Casimir bounds for Cu₁₂ as a 12-site fragment of the face-centred cubic lattice

All 12 sites are Cu²⁺ (s = 1/2). H = Σ J Sᵢ·Sⱼ over 17 bonds (model values, cm⁻¹):
J = 100 on 1–8, 6–11
J = 20 on 2–3, 2–7, 2–8, 2–9, 3–9, 4–5, 4–10, 5–10, 5–11, 5–12, 7–8, 11–12
J = 10 on 8–9, 9–10, 10–11
Bound E₀, the lowest of its 4096 energies, by splitting H into solvable pieces.

Bounds are rounded outwards (lower ones down, upper ones up). Gaps, the slack and its shares come from the printed numbers.

If H is a sum of pieces, E₀ is at least the sum of their lowest eigenvalues. S(A) sums the spins on the sites A, so S(A)² = Σ s(s+1) + 2Σ Sᵢ·Sⱼ. Two such spins of sizes a and b, coupled to c (written a ⊗ b → c), have S(A)·S(B) = [c(c+1) − a(a+1) − b(b+1)]/2. Images are under (1 6)(2 5)(3 4)(7 12)(8 11)(9 10).

Minimizing each bond, E₀ ≥ −2×100×(1/2)×(1/2 + 1) − 12×20×(1/2)×(1/2 + 1) − 3×10×(1/2)×(1/2 + 1) = −352.5. That would need S₂·S(3,7,8,9) = −4×0.75 = −3, below its minimum −1.5.

A star is a site with some of its neighbours. A linear program shares the couplings among stars:
  20 S₂·S(3,7,8,9) ≥ −20×(1/2)×(2 + 1) = −30; likewise S₅·S(4,10,11,12)
  20 S₈·S(1,7) ≥ −20×(1/2)×(1 + 1) = −20; likewise S₁₁·S(6,12)
  10 S₉·S(3,8) ≥ −10×(1/2)×(1 + 1) = −10; likewise S₁₀·S(4,11)
  5 S₉·S(3,10) ≥ −5×(1/2)×(1 + 1) = −5; likewise S₁₀·S(4,9)
  80 S₁·S₈ ≥ −80×(1/2)×(1/2 + 1) = −60; likewise S₆·S₁₁
  5 S₃·S₉ ≥ −5×(1/2)×(1/2 + 1) = −3.75; likewise S₄·S₁₀
Pairs in several pieces get their full J: 80 + 20 = 100 on 1–8; 10 + 2×5 = 20 on 3–9; 2×5 = 10 on 9–10 (and pairs equivalent by symmetry). So E₀ ≥ −2×30 − 2×20 − 2×10 − 2×5 − 2×60 − 2×3.75 = −257.5. No weights do better: ⟨Sᵢ·Sⱼ⟩ = −0.75 on 1–8, 2–7, 3–9, 4–10, 5–12, 6–11; −0.25 on 2–3, 2–8, 2–9, 4–5, 5–10, 5–11, 7–8, 8–9, 9–10, 10–11, 11–12 obeys all such inequalities at this energy. But it makes S(2,3,9)² = 2.25 + 2×(−2×0.25 − 0.75) = −0.25, below its minimum 0.75.

Adding triangles:
  10 S(2,3,9)² ≥ 10×(1/2)×(3/2) = 7.5; likewise S(4,5,10)²
  10 S(2,7,8)² ≥ 10×(1/2)×(3/2) = 7.5; likewise S(5,11,12)²
  10 S₈·S(1,9) ≥ −10×(1/2)×(1 + 1) = −10; likewise S₁₁·S(6,10)
  90 S₁·S₈ ≥ −90×(1/2)×(1/2 + 1) = −67.5; likewise S₆·S₁₁
  10 S₉·S₁₀ ≥ −10×(1/2)×(1/2 + 1) = −7.5
Pairs in several pieces get their full J: 90 + 10 = 100 on 1–8 (and pairs equivalent by symmetry). Subtract the squares' s(s+1) terms, 120×0.75 = 90. So E₀ ≥ 2×7.5 + 2×7.5 − 2×10 − 2×67.5 − 7.5 − 90 = −222.5. Bicliques such as S(2,8)·S(7,9) gain nothing.

Any state's mean energy bounds E₀ from above. A collinear state with 2, 5, 6, 8, 10 down frustrates 2–8, 3–9, 5–10, 11–12 and gives −2×25 − 8×5 − 3×2.5 + 4×5 = −77.5. In a coupled state Sᵢ acts as gᵢS(A) (projection theorem), with g = 1 at first. Joining A to B adds the energy K times the product S(A)·S(B), where K = Σ J gᵢgⱼ over the bonds between them:
  S₁ with S₈, 1/2 ⊗ 1/2 → 0: product (0 − 0.75 − 0.75)/2 = −0.75, K = 100, energy −75.
  S₃ with S₉, 1/2 ⊗ 1/2 → 0: product (0 − 0.75 − 0.75)/2 = −0.75, K = 20, energy −15.
  S₂ with S₇, 1/2 ⊗ 1/2 → 0: product (0 − 0.75 − 0.75)/2 = −0.75, K = 20, energy −15.
  S₄ with S₁₀, 1/2 ⊗ 1/2 → 0: product (0 − 0.75 − 0.75)/2 = −0.75, K = 20, energy −15.
  S₆ with S₁₁, 1/2 ⊗ 1/2 → 0: product (0 − 0.75 − 0.75)/2 = −0.75, K = 100, energy −75.
  S₅ with S₁₂, 1/2 ⊗ 1/2 → 0: product (0 − 0.75 − 0.75)/2 = −0.75, K = 20, energy −15.
So E₀ ≤ −2×75 − 4×15 = −210, with S = 0.

method | certified E₀ | relative gap to −211.064
17 bonds | ≥ −352.50 | 67%
+ 70 stars | ≥ −257.50 | 22%
+ 6 triangles | ≥ −222.50 | 5.4%
+ 4 bicliques | ≥ −222.50 | 5.4%
+ mixtures of S(A)², S(B)², S(A)·S(B) on pairs, ≤ 6 connected sites, stars or bicliques (0.3 s) | ≥ −217.51 | 3.1%
SDP, ⟨O†O⟩ ≥ 0 for O linear in the spins (36 moments, <0.1 s) | ≥ −259.20 | 23%
SDP, O quadratic (801 moments, 0.8 s) | ≥ −211.109 | 0.021%
collinear | ≤ −77.50 | 63%
coupled | ≤ −210.00 | 0.50%
diagonalization (blocks ≤ 297, <0.1 s) | −211.065 to −211.064 | 0

Uncertified ⟨Sᵢ·Sⱼ⟩, averaged over images, in the ground state (coupled state in brackets): −0.749 (−0.750) on 1–8, −0.019 (0.000) on 2–3, −0.745 (−0.750) on 2–7, −0.0003 (0.000) on 2–8, −0.0003 (0.000) on 2–9, −0.712 (−0.750) on 3–9, −0.0004 (0.000) on 7–8, −0.033 (0.000) on 8–9, −0.159 (0.000) on 9–10. The last split's slack, −211.064 + 222.5 = 11.436, divides among its pieces by how far their means in that state (from unrounded correlations) exceed their minima:
piece | mean | minimum | share with images
10 S₉·S₁₀ | −1.6 | −7.5 | 52%
10 S₈·S(1,9) | −7.82 | −10 | 38%
10 S(2,3,9)² | 7.86 | 7.5 | 6%
90 S₁·S₈ | −67.37 | −67.5 | 2%
10 S(2,7,8)² | 7.586 | 7.5 | 2%

Diagonalization finds S = 0 for the ground state. It puts other total spins, led by 1, above −204.06, so at least 7.004 cm⁻¹ higher.